Three bosons on a ring with a lattice of six wells

Three bosons (ħ = m = 1) move in the continuum on a ring of circumference 12, with −6 ≤ x ≤ 6, in the potential v(x) = −0.5 cos(πx). They have the softened dipolar repulsion w(r) = 2/(r² + 1)^(3/2) along the chord r = (12/π)|sin(πΔx/12)|. E is the lowest level without flux. What does a flux Φ of half a quantum do?

Bounds, including those on w and one-particle levels, are rounded outwards (lower ones down, upper ones up). Tabulated gaps come from the printed numbers.

The lowest one-particle levels are:
Φ | orbital | free wavenumber | energy to first order in v | certified at least
0 | 1 | 0 | 0 + 0 | −0.026
0 | 2, 3 | ±(1/6)π | 0.137 + 0 ± 0 | 0.108, 0.108
0 | 4, 5 | ±(1/3)π | 0.548 + 0 ± 0 | 0.503, 0.503
½ | 1, 2 | ±(1/12)π | 0.034 + 0 ± 0 | 0.008, 0.008
Dropping w gives E ≥ −3 × 0.026 = −0.078, and w ≥ w(12/π) ≥ 0.032 for each of three pairs raises that to 0.018.

A preliminary trial state gives E ≤ 0.44. Bazley's inequality w ≥ P[P(w + c)⁻¹P]⁻¹P − c holds for any projection P and shift c > 0. If P keeps the orbital products with energy under the cutoff 0.44 + 3c, all others stay at or above 0.44, and a finite matrix gives the bound. Projected singly, the pairs in the orbitals (1,1,1), even or odd under exchange, would trade means for harmonic means:
pair | number | ⟨w⟩ | 1/⟨1/(w + 0.15)⟩ − 0.15
(1,1) even | 3 | 0.347 | 0.127
First order is about −0.078 + 3 × 0.347 ≈ 0.963. The cutoff 0.89 keeps 22 states and gives 0.401.

Rayleigh–Ritz gives upper bounds, and gaps are relative to w's effect, 0.507.
c | cutoff | states | lower | upper | gap | time
0.15 | 0.89 | 22 | 0.401 | 0.488 | 17% | 30 ms
0.5 | 1.94 | 54 | 0.4251 | 0.4315 | 1.3% | 30 ms
1.5 | 4.94 | 191 | 0.42880 | 0.42911 | 0.061% | 70 ms
3 | 9.44 | 486 | 0.428992 | 0.429027 | 0.0069% | 0.19 s
7 | 21.44 | 1553 | 0.4290146 | 0.4290162 | 0.00032% | 2.4 s
So 0.4290146 ≤ E ≤ 0.4290162. Even without w, the enclosures of the orbital energies would leave a gap of 7.4×10⁻⁷.

The same method encloses the other state.
state | bound without w | main orbitals and weight | lower | upper | minus E
lowest level at Φ = ½ | 0.024 | degenerate | 0.5286905 | 0.5286920 | [0.0996743, 0.0996774]
The flux raises the ground state by between 0.0996743 and 0.0996774.

Other repulsions give:
w | ground state at Φ = 0 | at Φ = ½ | shift
0.2/(r² + 1)^(3/2) | [0.01376, 0.01379] | [0.11438, 0.11442] | [0.10059, 0.10066]
0.5/(r² + 1)^(3/2) | [0.11568, 0.11577] | [0.21614, 0.21622] | [0.10037, 0.10054]
1/(r² + 1)^(3/2) | [0.24396, 0.24407] | [0.34410, 0.34420] | [0.10003, 0.10024]
3/(r² + 1)^(3/2) | [0.57360, 0.57361] | [0.67296, 0.67298] | [0.09935, 0.09938]